A nuclear rotor with a frozen quasiparticle at spin 33/2: bounds from sums of squares

A rigid core with rotational constants a_k = 1, 6, 2 carries a fixed angular momentum j = (0, 0, 9/2). Its energy is Σ a_k (S_k − j_k)², less the constant 40.5. On the 34 states of S = 33/2, with [S_x, S_y] = iS_z,
H = S_x² + 6 S_y² + 2 S_z² − 18 S_z.
Bound the lowest eigenvalue E.

Bounds are rounded outwards (lower ones down, upper ones up). Gaps and percentages come from the printed numbers, unless stated otherwise.

A coherent state along the unit vector n has ⟨S_x²⟩ = 264 n_x² + 8.25, so ⟨H⟩ = 264 n_x² + 1584 n_y² + 528 n_z² − 297 n_z + 74.25. At n = (√0.6864, 0, 0.56), E ≤ 254.8. At the unrounded minimum the curvatures of ⟨H⟩/S are 21.87 and 160.0, so harmonic fluctuations would lower its 254.72 by (√160.0 − √21.87)²/4, to 238.83 (uncertified). With m the projection on the unrounded best n, the states m = 31/2 and 29/2 lie 90.9 and 177 above m = 33/2, and |⟨33/2|H|29/2⟩| ≈ 49.6. Mixing m ≥ 29/2 gives E ≤ 241.76, m ≥ 25/2 gives E ≤ 238.76, m ≥ 17/2 gives E ≤ 237.46 and m ≥ 1/2 gives E ≤ 237.10.

Berezin–Lieb. H is an integral over coherent-state projectors, which resolve the identity, of a function found by S_x → 17.5 n_x and S_x² → 17.5·18 n_x² − 8.75. So E is at least that function's minimum on the sphere. The function is 315 n_x² + 1890 n_y² + 630 n_z² − 315 n_z − 78.75. Adding −315 (n² − 1) and completing squares, E ≥ −78.75 + 315 − 157.5²/315 ≥ 157.5.

Real squares. Adding −1 times the Casimir S_x² + S_y² + S_z² = 288.75 gives H − 288.75 = 5 S_y² + S_z² − 18 S_z. Completing each square, E ≥ 288.75 − 9² ≥ 207.7. Equality would need the sharp values S_y = 0 and S_z = 9, against ΔS_x ΔS_y ≥ |⟨S_z⟩|/2 = 4.5.

Complex squares are positive too, and bring in the commutators:
A = 0.002 S_x + 0.1 iS_y, A†A = 0.000004 S_x² + 0.01 S_y² − 0.0002 S_z,
B = 1.002 S_z − 8.95, B†B = 1.004004 S_z² − 17.9358 S_z + 80.1025.
With −0.998 times the Casimir,
H − 288.1725 = 0.002 S_x² + 5.002 S_y² + 1.002 S_z² − 18 S_z = A†A/0.002 + B†B/1.002 + r S_y² − 8.95²/1.002,
where r = 5.002 − 0.1²/0.002 ≈ 0.0020 > 0. So E ≥ 288.1725 − 8.95²/1.002 ≥ 208.22.

Diagonalization gives E ≤ 236.1297, which is about 18.6 below the best coherent state's 254.72. Gaps are shares of that 18.6. The ground state's unrounded moments give ⟨A†A/0.002⟩ ≈ 10, ⟨B†B/1.002⟩ ≈ 18 and ⟨r S_y²⟩ ≈ 0.0043. The harmonic estimate is too high by 15%. The best sums of squares of polynomials of degree d in the spin give these bounds, beside the (uncertified) moments of their dual solutions. Each row has its own certificate, which isn't printed, so d = 1 can beat the rounded squares above.
d | operators | E ≥ | gap | ⟨S_x²⟩ | ⟨S_y²⟩ | ⟨S_z²⟩ | ⟨S_z⟩ | time
1 | 4 | 208.2320 | 150% | 208.98 | 0.10 | 79.68 | 8.93 | 20 ms
2 | 9 | 234.3757 | 9.4% | 167.25 | 1.96 | 119.54 | 10.21 | 50 ms
3 | 16 | 235.9818 | 0.80% | 165.16 | 2.15 | 121.44 | 10.28 | 0.1 s
4 | 25 | 236.1257 | 0.022% | 164.52 | 2.14 | 122.09 | 10.30 | 0.4 s
exact | – | 236.1296 | – | 164.47 | 2.13 | 122.15 | 10.30 | –

For other spins, with the linear terms multiplied by S/16.5, the energy, that scale and each method's gap are below. The row S = 33/2 uses the figures above, and the others unrounded ones.
S | E ≤ | scale | Berezin–Lieb | real squares | d = 1 | d = 2
4 | 20.1 | 6.52 | 297% | 74% | 68% | 0.68%
8 | 64.2 | 11.6 | 321% | 96% | 93% | 2.1%
33/2 | 236.2 | 18.6 | 423% | 153% | 150% | 9.4%
33 | 858.5 | 33.6 | 470% | 180% | 179% | 8.2%
66 | 3248.5 | 65.7 | 478% | 186% | 186% | 4.2%